Is there a gap in a qutrit chain with the moves 01 ↔ 10, 11 ↔ 21 and 20 ↔ 22?

Each site of an infinite chain has the states |0⟩, |1⟩, |2⟩, and H = Σhᵢ, where hᵢ acts on 2 consecutive sites as P₁ + P₂ + P₃ + P₄, with orthogonal projectors on
P₁: 3|01⟩ − |10⟩
P₂: |11⟩ − |21⟩
P₃: |20⟩ − |22⟩
P₄: the span of |02⟩, |12⟩
Bound Δ, the infimum of the positive spectrum over all finite defects and domain walls between zero-energy states.

All bounds are rounded outwards (lower ones down, upper ones up). The percentage width comes from the printed bounds, as does the percentage after “at least”, which is rounded down.

Up to period 3, the repeating pattern on which no term acts is 0.

Upper bounds. H maps a finite defect in such patterns only to other shapes and positions of it, and any positive level among these is at least Δ (z is the Bloch phase per step, tried at ±1). A search of hundreds of defects for low levels gave this example:
- …000 1 000… only hops, in steps of 1. On it 10H = 10 − 3z − 3z⁻¹. At z = 1 this is 2/5.

On 3 sites, h₁+h₂ splits the strings on which it acts into connected classes:
001 010 100: [[9,−3,0], [−3,10,−3], [0,−3,1]]/10, eigenvalues 0, 7/10, 13/10
002: 1
the 10 strings connected to 011: eigenvalues 0.00604, 0.194, 0.635, 0.737, …
012 102 (and 3 more with this spectrum): [[19,−3], [−3,11]]/10, eigenvalues 1, 2
200 202 220 222: [[1,0,−1,0], [0,3,0,−1], [−1,0,2,−1], [0,−1,−1,2]]/2, characteristic polynomial 8x⁴ − 32x³ + 40x² − 16x + 1, eigenvalues 0.0761, 0.617, 1.38, 1.92

A short certificate, checked exactly, is M = 0.1{h₁,h₂} + 0.9{h₂,h₃} + {h₁,h₃} + ΣᵢΣ_P aᵢ(P) Pᵢ ≥ 0, where h = ΣP:
projector | a₁, a₂, a₃ | 1 − Σa
P₁ | 0.03, 0.3, 0.28 | 0.39
P₂ | 0.1, 0.3, 0.21 | 0.39
P₃ | 0.3, 0.65, −0.34 | 0.39
P₄ | 0.1, 0.5, 0.01 | 0.39
The anticommutators have total weight 1 at each distance up to 2, as in H², and farther terms commute and have products ≥ 0. So the translates of M add up to at most H² − 0.39H, and Δ ≥ 0.39.

Lower bounds. Let εₘ be the least nonzero level of m consecutive terms with open ends. Terms more than 1 apart commute, so their products are ≥ 0, and ‖h‖ ≤ 1. Squaring the block and adding its translates, as Knabe did, then gives Δ ≥ (mεₘ − 1)/(m − 1), which no length below makes positive. More flexibly, a semidefinite program makes Σᵢⱼhᵢhⱼ/(m − |i − j|) − γΣhᵢ/m + Y⊗1 − 1⊗Y ≥ 0 on the block, where Y acts on the excited states of m − 1 terms, within each class of strings that they connect. Over all translates Y cancels and only distant products are missing, so H² ≥ γH and Δ ≥ γ.
m | largest matrix | εₘ ≥ | in the class of | unknowns in Y | γ | seconds
2 | 10 | 0.00604 | 011 | 5 | fails (≈ −0.77) | 0.03
3 | 36 | 0.00677 | 0011 | 81 | 0.399999 | 0.1
4 | 116 | 0.00684 | 00011 | – | not run | 0.03
5 | 358 | 0.00684 | 000011 | – | not run | 0.2

What mattered at m = 3. Each version of that inequality is limited by a worst block state (uncertified), whose products at distance 0, 1, … add up to about the best γ, in units of its energy. With Y = 0 it has 46, 52, 2% of its energy on successive terms, whereas Y forces equal shares.
version | % of its energy in the leading parts of h | products by distance | γ
Y = 0 | P₂: 50, P₃: 22, P₁: 17, P₄: 11 | 1.000, −1.501, 0.039 | none
no products beyond distance 1 | P₁: 100 | 1.000, −0.600 | 0.399999
full | P₁: 100 | 1.000, −0.600, ≈0 | 0.399999

So 0.399999 ≤ Δ ≤ 2/5, a width of under 0.001% of the upper bound. The level ε₅ ≤ 0.00685, with 46, 51, 3, <1, ≈0% of its energy on successive terms, lies at least 98% below Δ: the ends put it inside the bulk gap.